Diffusion coefficient of a generalized exclusion process with up to 3 particles a site

Each site of an infinite chain holds 0 to 3 particles. Strings of adjacent sites change at these rates:
10 ⇌ 01: 2 both ways
11 ⇌ 02: 2 forward, 1 back
12 ⇌ 03: 3/2 forward, 3 back
20 ⇌ 11: 1 forward, 2 back
21 ⇌ 12: 1 both ways
22 ⇌ 13: 1 forward, 4 back
30 ⇌ 21: 3 forward, 3/2 back
31 ⇌ 22: 4 forward, 1 back
32 ⇌ 23: 1 both ways
In equilibrium the sites are independent, and 0, 1, 2, 3 have probabilities 1/19, 2/19, 8/19, 8/19. Particles are conserved, so there is no gap: if nothing else is conserved, hydrodynamics predicts that a wave of small wave number k relaxes at the rate Dk². Bound the Green–Kubo coefficient D.

Bounds are rounded outwards (lower ones down, upper ones up). Percentages come from the printed bounds, and the one after “at least” is rounded down.

The density is 42/19, and the particle number's variance per site is χ = 250/361. By the Varadhan–Spohn formula, Dχ is the infimum of ΣPc(d + δG)². The sum is over the forward moves, of probability P, rate c and particle displacement d, and δG is the change in any weighted count G of local patterns. G = 0 gives Dχ ≤ (2/361)(2) + (4/361)(2) + (16/361)(3/2) + (8/361) + (16/361) + (64/361) + (8/361)(3) + (16/361)(4) + (64/361) = 276/361, so D ≤ 138/125.

Upper bounds. Let N count a pattern, with * for any site. Scaling one count optimally removes b²/A, where b = ΣPc·d·δG and A = ΣPc·δG². For G = N(13) − N(31), the flux Pc, in units of 1/130321, splits by (d, δG) as (1, −2): 1280, (1, −1): 11680, (1, 0): 53844, (1, 1): 32576, (1, 2): 256. The distinct gains from a pattern of up to 2 sites that contains no 0, alone or less its mirror image:
G | b | A | D ≤
N(12) | −440/6859 | 0.2709 | 1.083
N(13) | 496/6859 | 0.3761 | 1.084
N(23) | −512/6859 | 2304/6859 | 1.081
N(12) − N(21) | −880/6859 | 0.3982 | 1.045
N(13) − N(31) | 992/6859 | 0.3867 | 1.026
N(23) − N(32) | −1024/6859 | 0.4449 | 1.032
Together, N(13) − N(31) and N(23) − N(32) have A = [[50400/130321,−44672/130321], [−44672/130321,57984/130321]] and b = (992/6859, −1024/6859). The weights −A⁻¹b = (−0.241, 0.150) remove b·A⁻¹b, and give D ≤ 1.022.

Lower bounds. Take other reversible rates a, of either sign, on the same moves, such that forward minus backward rates in a window equal h(window less its last site) − h(window less its first). Then ΣPa·δG = 0 for every G, and Cauchy–Schwarz gives Dχ ≥ (ΣPad)²/Σ(Pa²/c).
With each rule padded to 2 sites, take a = 2 for 10→01, 16 for 11→02, 9 for 12→03, 8 for 20→11, 15 for 21→12, 4 for 22→13, 18 for 30→21, 16 for 31→22, 10 for 32→23. Then h = 2[1] + 8[2] + 18[3], where brackets test a pattern. So Dχ ≥ (1812/361)²/(14804/361), and D ≥ 0.8871.

Optimizing over all patterns, or all such rates, within a window:
sites | independent choices of a | D ≥ | D ≤ | seconds
2 | 3 | 0.8875 | 1.0204 | <0.01
3 | 3 | 0.8875 | 1.0195 | 0.06
4 | 24 | 1.0172 | 1.0194 | 1
5 | 78 | 1.0177 | – | 2

So 1.0177 ≤ D ≤ 1.0194, a width of 0.17% of the upper bound. The uncorrelated estimate G = 0 is too high by at least 8.2%. With the same rates at other densities (a on 4 sites, G on 3):
density | bound from G = 0 | D ≥ | D ≤
330/971 | 1.003 | 0.9938 | 0.9944
90/77 | 0.8583 | 0.8152 | 0.8177
798/295 | 1.188 | 1.148 | 1.149
18810/6499 | 1.095 | 1.086 | 1.087